Exactly solvable pieces for the spin-1 Heisenberg model on the diamond-decorated body-centred cubic lattice, J = (1/2, −1)

Spins 1 sit on the infinite body-centred cubic lattice with every bond replaced by a bonded pair of sites, each joined to both its ends. Its 3D cell has nine sites (A, B1 to B8), and B1(1,0,0) is B1 shifted by (1,0,0) cells. Each cell's 20 bonds form two symmetry classes:
class 1, J₁ = 1/2: A–B1, A–B1(1,0,0), A–B2, A–B2(−1,−1,−1), A–B3, A–B3(0,0,1), A–B4, A–B4(0,1,0), A–B5, A–B5(0,0,1), A–B6, A–B6(0,1,0), A–B7, A–B7(1,0,0), A–B8, A–B8(−1,−1,−1) (making a connected net)
class 2, J₂ = −1: B1–B7, B2–B8, B3–B5, B4–B6 (making dimers)
H = Σ J Sᵢ·Sⱼ counts each bond once, with ħ = 1. Bound the ground-state energy per site, e.

Decimal bounds are rounded outwards (lower ones down, upper ones up). Gaps and percentages come from the printed numbers.

Let cₖ be the mean of ⟨S·S⟩ over class k. The classes have 16/9 and 4/9 bonds per site, so e = (8/9)c₁ − (4/9)c₂. An operator inequality on a small piece, averaged over its symmetry copies, constrains c₁ and c₂ in any state. Minimizing e under such constraints gives a lower bound. A piece's sites are numbered as listed, and a sum of spins shares its letter with its quantum number.

Single bonds allow −2 ≤ c₁, c₂ ≤ 1, so e ≥ −20/9, with the optimum c = (−2, 1).

Stars.
(a) On the 16-arm star {A, B1, B2, B3, B4, B5, B6, B7, B8, B1(1,0,0), B3(0,0,1), B4(0,1,0), B5(0,0,1), B6(0,1,0), B7(1,0,0), B2(−1,−1,−1), B8(−1,−1,−1)}, K = S₂+…+S₁₇ and T = S₁+K give S₁·K = (1/2)T(T+1) − (1/2)K(K+1) − 1, with minimum −17 at (K, T) = (16, 15) (next −16 at (15, 14), then −15 at (14, 13)). Its 16 bonds of class 1 give 16c₁ ≥ −17, which the last optimum's −32 violates.
By c₂ ≤ 1 and (a), e = (4/9)(−c₂) + (1/18)(16c₁) ≥ −4/9 − 17/18 = −25/18, now at c = (−17/16, 1).

Simplices gain nothing, as c = (−17/16, 1) still satisfies the one inequality kept for these pieces: 2c₁ + c₂ ≥ −3, from equal weights on the triangle {A, B1, B7}.

Complete multipartite pieces.
(b) On the square {A, A(1,0,0), B1(1,0,0), B7(1,0,0)} (opposite corners first), K = S₁+S₂, L = S₃+S₄ and T = K+L give K·L = (1/2)T(T+1) − (1/2)L(L+1) − (1/2)K(K+1), with minimum −6 at (K, L, T) = (2, 2, 0) (next −5 at (2, 2, 1)). Its four bonds of class 1 give 4c₁ ≥ −6, which the last optimum's −17/4 satisfies.
They gain nothing, as c = (−17/16, 1) still satisfies the one inequality kept for these pieces.

Pieces with weighted inner bonds.
(c) On the triangle {A, B1, B7}, K = S₂+S₃ and T = S₁+K give 2S₁·K + S₂·S₃ = T(T+1) − (1/2)K(K+1) − 4, with minimum −5 at (K, T) = (1, 0) and (2, 1) (next −3 at (1, 1), then −2 at (0, 1)). Its bonds 1–2, 1–3 (class 1) and 2–3 (class 2), counted with their weights, give 4c₁ + c₂ ≥ −5, which the last optimum's −13/4 satisfies.
They gain nothing, as c = (−17/16, 1) still satisfies all 14 inequalities kept for these pieces. The others aren't listed here.

Trial states give upper bounds.
Put B1, B2, B3, B4, B5, B6, B7 and B8 down and A up in every cell. Then 16 of 16 and 0 of 4 bonds are antiparallel, so c = (−1, 1) and e ≤ −4/3 < −1.3333.
On each antiparallel bond, with i up and j down, now apply exp(−2iθ SˣᵢSʸⱼ), and write s = sin θ, u = cos θ. These gates commute, and a partner of spin S shortens a site's mean spin by u^(2S). Summing 2S over a site's partners gives m = 32 (A) and 4 (B1, B2, B3, B4, B5, B6, B7, B8). With g = uᵐ⁻¹, a gated bond's ⟨S·S⟩ is multiplied by gᵢgⱼ + s(gᵢ + gⱼ), and any other's by u^(2S) for each partner that its ends don't share:
  c₁ = −u³⁴ − su³ − su³¹
  c₂ = 1
At s = 0.06, c ≈ (−1.0569, 1) and e ≤ −1.3839.

Each row keeps the pieces above it, except in the last column. Gaps run from the exact fractions above to the −1.3839 of the gated state, relative to its magnitude.
pieces added | inequalities kept for these pieces (the strongest for each left side) | e ≥ | gap | e ≥ from these and single bonds
single bonds | 4 | −2.2223 | 61% | −2.2223
stars | 3 | −1.3889 | 0.36% | −1.3889
simplices | 1 | −1.3889 | 0.36% | −2.2223
complete multipartite pieces | 1 | −1.3889 | 0.36% | −1.7778
pieces with weighted inner bonds | 14 | −1.3889 | 0.36% | −1.7778
The last column also rests on:
  for complete multipartite pieces, e = (4/9)(−c₂) + (2/9)(4c₁) ≥ −4/9 − 4/3 = −16/9
  for pieces with weighted inner bonds, e = (2/3)(−c₂) + (2/9)(4c₁ + c₂) ≥ −2/3 − 10/9 = −16/9
Of the inequalities kept in all rows together, 15 aren't printed above, as no bound in the table needs them.

So −1.3889 ≤ e ≤ −1.3839. The gated state leaves slack 0 in c₂ ≤ 1 and 0.0896 in (a). Multiplied by 4/9 and 1/18, that is 0% and 100% of the gap of 0.0050. With e ≤ −1.3839, single bonds and the lettered inequalities force −1.063 ≤ c₁ ≤ −1.056; c₂ ≥ 0.988. Separable pairs have c₁ ≥ −1, so there are entangled bonds in class 1.